Is there a gap in a qubit chain with the moves 0001 ↔ 1000, 0111 ↔ 1101 and 1011 ↔ 1110?

Each site of an infinite chain has the states |0⟩, |1⟩, and H = Σhᵢ, where hᵢ acts on 4 consecutive sites as P₁ + P₂ + P₃ + P₄, with orthogonal projectors on
P₁: 2|0001⟩ − 3|1000⟩
P₂: |0111⟩ − 2|1101⟩
P₃: 2|1011⟩ − |1110⟩
P₄: the span of |1001⟩, |1010⟩, |1100⟩
Bound Δ, the infimum of the positive spectrum over all finite defects and domain walls between zero-energy states.

All bounds are rounded outwards (lower ones down, upper ones up). The percentage width comes from the printed bounds, as does the percentage after “at least”, which is rounded down.

The moves conserve the count N(1). Up to period 3, the repeating patterns on which no term acts are 0 and 1.

Upper bounds. H maps a finite defect in such patterns only to other shapes and positions of it, and any positive level among these is at least Δ (z is the Bloch phase per step, tried at ±1). A search of hundreds of defects for low levels gave these examples:
- …111 0 111… only hops, in steps of 2. On it 5H = 10 − 4z − 4z⁻¹. At z = 1 this is 2/5.
- …000 1 000… only hops, in steps of 3. On it 13H = 13 − 6z − 6z⁻¹. At z = 1 this is 1/13.

On 5 sites, h₁+h₂ splits the strings on which it acts into connected classes:
00001 01000 (and 2 more with this spectrum): [[4,−6], [−6,9]]/13, eigenvalues 0, 1
00011 10001 11000: [[4,−6,0], [−6,13,−6], [0,−6,22]]/13, characteristic polynomial (x − 1)(169x² − 338x + 16), eigenvalues (13 − 3√17)/13, 1, (13 + 3√17)/13
01001 (and 6 more with this spectrum): 1
01011 01110 11010: [[4,−2,0], [−2,2,−2], [0,−2,9]]/5, characteristic polynomial (x − 1)(25x² − 50x + 4), eigenvalues (5 − √21)/5, 1, (5 + √21)/5
01111 11011 11110: [[1,−2,0], [−2,8,−2], [0,−2,1]]/5, eigenvalues 0, 1/5, 9/5
10110 11100: [[4,−2], [−2,6]]/5, characteristic polynomial 5x² − 10x + 4, eigenvalues (5 − √5)/5, (5 + √5)/5
10111 11101: [[5,−4], [−4,5]]/5, eigenvalues 1/5, 9/5
11001: 2

On 7 sites, h₁+h₂+h₃+h₄ has these lowest classes:
0000011 0010001 0011000 (and 2 more with this spectrum): [[4,−6,0], [−6,13,−6], [0,−6,22]]/13, characteristic polynomial (x − 1)(169x² − 338x + 16), eigenvalues (13 − 3√17)/13, 1, (13 + 3√17)/13
the 9 strings connected to 0000111: eigenvalues 0.0516, 0.557, 1, 1.40, …
the 9 strings connected to 0001011: eigenvalues 0.112, 0.561, 1, 1.46, …
the 12 strings connected to 0001111: eigenvalues 0.0714, 0.244, 0.992, 1.08, …
0011111 0110111 0111101 1100111 1101101 1111001: [[1,−2,0,0,0,0], [−2,9,−4,0,0,0], [0,−4,6,0,−2,0], [0,0,0,11,−2,0], [0,0,−2,−2,12,−2], [0,0,0,0,−2,11]]/5, characteristic polynomial (5x − 11)(3125x⁵ − 24375x⁴ + 67125x³ − 76025x² + 29690x − 1516), eigenvalues 0.0597, 0.663, 1.74, 11/5, …
0111111 1101111 1111011 1111110: [[1,−2,0,0], [−2,9,−4,0], [0,−4,9,−2], [0,0,−2,1]]/5, characteristic polynomial (25x² − 30x + 1)(25x² − 70x + 9), eigenvalues (3 − 2√2)/5, (7 − 2√10)/5, (3 + 2√2)/5, (7 + 2√10)/5

Lower bounds. Let εₘ be the least nonzero level of m consecutive terms with open ends. Terms more than 3 apart commute, so their products are ≥ 0, and ‖h‖ ≤ 1. Squaring the block and adding its translates, as Knabe did, then gives Δ ≥ (mεₘ − 3²)/(m − 3), which no length below makes positive. More flexibly, a semidefinite program makes Σᵢⱼhᵢhⱼ/(m − |i − j|) − γΣhᵢ/m + Y⊗1 − 1⊗Y ≥ 0 on the block, where Y acts on the excited states of m − 1 terms, within each class of strings that they connect. Over all translates Y cancels and only distant products are missing, so H² ≥ γH and Δ ≥ γ.
m | largest matrix | εₘ ≥ | in the class of | unknowns in Y | γ | seconds
4 | 12 | 0.0343 | 0111111 | 114 | fails (≈ −0.12) | 0.06
5 | 22 | 0.0485 | 00000101 | 364 | 0.0727 | 0.3
6 | 34 | 0.0506 | 000000011 | 1182 | 0.0769230 | 0.8
7 | 64 | 0.0506 | 0000000011 | – | not run | 0.1
8 | 117 | 0.0497 | 00000000011 | – | not run | 0.2
9 | 234 | 0.0497 | 000000000011 | – | not run | 0.3

What mattered at m = 6. Each version of that inequality is limited by a worst block state (uncertified), whose products at distance 0, 1, … add up to about the best γ, in units of its energy. With Y = 0 it has 4, ≈0, 4, 48, ≈0, 44% of its energy on successive terms, whereas Y forces equal shares.
version | % of its energy in the leading parts of h | products by distance | γ
Y = 0 | P₁: 57, P₄: 43 | 1.000, ≈0, −1.194, −0.261, ≈0, 0.060 | none
no products beyond distance 3 | P₁: 33, P₂: 25, P₃: 24, P₄: 18 | 1.000, −0.625, 0.011, −0.457 | none
full | P₁: 100 | 1.0000, ≈0, ≈0, −0.9231, ≈0, ≈0 | 0.0769230

So 0.0769230 ≤ Δ ≤ 1/13, a width of under 0.001% of the upper bound. The level ε₉ ≤ 0.0498, with 1, <1, <1, 4, 3, 3, 32, 30, 27% of its energy on successive terms (averaged over its degenerate states), lies at least 35% below Δ: the ends put it inside the bulk gap.